Heat-bath dynamics of a solid-on-solid interface between two walls

Each site of an infinite chain has a height from 0 to 4. There may be no step of size 3 and no step of size 4. A configuration's weight has a factor 1/3 for each step of size 1, 1/9 for each step of size 2 and 2 for each site of height 0. At rate 1 each site is redrawn given all the others. Bound the generator's gap Δ in equilibrium.

All bounds are rounded outwards (lower ones down, upper ones up). The factor after “at least” comes from the printed bounds, and is rounded down.

Minus the generator is H = Σhᵢ, with projectors hᵢ = 1 − (conditional average over site i). In each context, with a dot for that site, the odds of 0:1:2:3:4 are
162:9:1:0:0 in 0·0
18:9:1:0:0 in 0·1 1·0
2:1:1:0:0 in 0·2 2·0
0:1:1:0:0 in 0·3 3·0
18:81:9:1:0 in 1·1
2:9:9:1:0 in 1·2 2·1
0:1:1:1:0 in 1·3 3·1
0:0:1:1:0 in 1·4 4·1
2:9:81:9:1 in 2·2
0:1:9:9:1 in 2·3 3·2
0:0:1:1:1 in 2·4 4·2
0:1:9:81:9 in 3·3
0:0:1:9:9 in 3·4 4·3
0:0:1:9:81 in 4·4
Elsewhere its value is forced.
The moves connect all fillings of 2 or more sites, so only constants are invariant.

Path coupling gives Δ ≥ κ if a one-site difference between two copies always heals faster, by κ, than it spreads. The same update rule extends to forbidden configurations, so the copies may pass through those. The difference heals at rate 1, and spreads at the total variation by which it shifts a neighbour's law. When the site beyond is 0, 1, 2, 3, 4, that is:
difference | either side | worst total
0/1 | 90/301, 729/1526, 17/42, 1/3, 1/2 | 1
0/2 | 19/43, 23/42, 131/204, 1/2, 2/3 | 4/3
0/3 | 81/86, 9/14, 7/10, 9/10, 18/19 | 36/19
0/4 | 171/172, 27/28, 3/4, 18/19, 90/91 | 171/86
1/2 | 3/14, 880/2289, 99/238, 17/60, 1/3 | 99/119
1/3 | 9/14, 188/327, 199/420, 17/30, 9/19 | 9/7
1/4 | 27/28, 99/109, 13/21, 35/57, 81/91 | 27/14
2/3 | 1/2, 2/7, 41/102, 2/5, 16/57 | 1
2/4 | 3/4, 11/21, 29/51, 17/38, 152/273 | 3/2
3/4 | 1/2, 1/3, 17/60, 729/1900, 720/1729 | 1
So κ = 1 − 171/86 = −85/86, which fails.

H² is H plus anticommutators, and only nearby ones can be negative. They obey {hᵢ,hⱼ} ≥ −c(hᵢ + hⱼ), with c the largest canonical correlation below 1 between the two sites, given the rest. The leading cases, one for each nonzero value:
context | joint weights | c²
0··2 | [[324,162,162,0,0], [18,81,81,9,0], [2,9,81,9,1], [0,0,0,0,0], [0,0,0,0,0]] | 0.238
0··3 | [[0,18,18,0,0], [0,9,9,9,0], [0,1,9,9,1], [0,0,0,0,0], [0,0,0,0,0]] | 840x² − 267x + 8 = 0, x = 0.284
0··4 | [[0,0,2,0,0], [0,0,1,1,0], [0,0,1,1,1], [0,0,0,0,0], [0,0,0,0,0]] | (8x − 1)(3x − 1) = 0, x = 1/3
1··1 | [[36,18,2,0,0], [18,81,9,1,0], [2,9,9,1,0], [0,1,1,1,0], [0,0,0,0,0]] | 0.279
1··2 | [[36,18,18,0,0], [18,81,81,9,0], [2,9,81,9,1], [0,1,9,9,1], [0,0,0,0,0]] | 0.312
1··3 | [[0,18,18,0,0], [0,81,81,81,0], [0,9,81,81,9], [0,1,9,81,9], [0,0,0,0,0]] | 0.265
1··4 | [[0,0,2,0,0], [0,0,9,9,0], [0,0,9,9,9], [0,0,1,9,9], [0,0,0,0,0]] | 1197x² − 352x + 13 = 0, x = 0.251
2··2 | [[4,2,2,0,0], [2,9,9,1,0], [2,9,81,9,1], [0,1,9,9,1], [0,0,1,1,1]] | 0.326
2··3 | [[0,2,2,0,0], [0,9,9,9,0], [0,9,81,81,9], [0,1,9,81,9], [0,0,1,9,9]] | 0.251
2··4 | [[0,0,2,0,0], [0,0,9,9,0], [0,0,81,81,81], [0,0,9,81,81], [0,0,1,9,81]] | 0.226
So c ≤ 0.578: H² ≥ (1 − 2c)H has coefficient −0.156 and fails.

The transfer matrix on 0, 1, 2, 3, 4 is [[18,3,1,0,0], [6,9,3,1,0], [2,3,9,3,1], [0,1,3,9,3], [0,0,1,3,9]]/9. From 6561x⁵ − 39366x⁴ + 87885x³ − 91368x² + 44454x − 8162 = 0 its top eigenvalue is 2.262, with left vector (1, 0.3258, 0.2025, 0.09337, 0.04248) and right (1, 0.6516, 0.4049, 0.1867, 0.08496). Unrounded, these give P(0) = 0.7603, P(1) = 0.1614, P(2) = 0.0623, P(3) = 0.0133, P(4) = 0.0027.

Upper bounds. A test function Σₓe^(ikx)uₓ gives Δ ≤ f/S, its Dirichlet form over its variance, per site. Below, [w] is 1 where the string w occurs and 0 elsewhere. For u = [00] at k = 0, f sums probability × rate × |change|² over one direction of each move that contributes: 0(1→0)0 0.0330 × 81/86 × 4; 0(1→0)1 0.0323 × 9/14 × 1; 0(1→0)2 0.00668 × 1/2 × 1; 0(2→0)0 0.00367 × 81/86 × 4; 0(2→0)1 0.00359 × 9/14 × 1; 0(2→0)2 0.00668 × 1/2 × 1; 1(1→0)0 0.0323 × 9/14 × 1; 1(2→0)0 0.00359 × 9/14 × 1; 2(1→0)0 0.00668 × 1/2 × 1; 2(2→0)0 0.00668 × 1/2 × 1. S is the Fourier sum of the covariances at all distances, and both come from unrounded values. The best few distinct bounds from each length of string, with k the best multiple of π/2 or π/3 for each u:
u | mean | covariance at distance 0, 1, … | k | S | f | Δ ≤
height | 0.337 | 0.460, 0.295, 0.194 | 0 | 2.232 | 0.1881 | 0.0843
[0] − [2] | 0.698 | 0.335, 0.182, 0.106 | 0 | 1.279 | 0.1755 | 0.138
[0] − [3] | 0.747 | 0.215, 0.120, 0.0720 | 0 | 0.867 | 0.111 | 0.129
[0] − [4] | 0.758 | 0.189, 0.0995, 0.0574 | 0 | 0.7081 | 0.1045 | 0.148
[00] | 0.672 | 0.220, 0.142, 0.0736 | 0 | 0.8757 | 0.1977 | 0.226
[44] | 0.00121 | 0.00121, 0.000535, 0.000236 | 0 | 0.003317 | 0.001028 | 0.310
Optimizing u on 2, 3, 4 sites (14, 56, 220 parameters, 0.3 s) gives Δ ≤ 0.0621, 0.0568, 0.0537 at k = 0.

Lower bounds. Let εₘ be the least nonzero level of m consecutive terms with the worst fixed boundary. Terms more than 1 apart commute, so their products are ≥ 0, and ‖h‖ ≤ 1. Squaring the block and adding its translates, as Knabe did, then gives Δ ≥ (mεₘ − 1)/(m − 1), which no length below makes positive. A semidefinite program also looks for a γ for which H² − γH splits into positive m-term pieces and positive distant products, so Δ ≥ γ.
m | largest matrix | εₘ ≥ | that boundary | unknowns in the program | γ | seconds
2 | 19 | 0.4226 | 0…4 | 86 | fails (≈ −0.093) | 0.1
3 | 75 | 0.2265 | 2…2 | 1719 | fails (≈ −0.044) | 3
4 | 295 | 0.1397 | 2…2 | – | not run | 0.4

So Δ ≤ 0.0537, and none of these lower bounds is positive. The level ε₄ exceeds Δ by a factor of at least 2.6.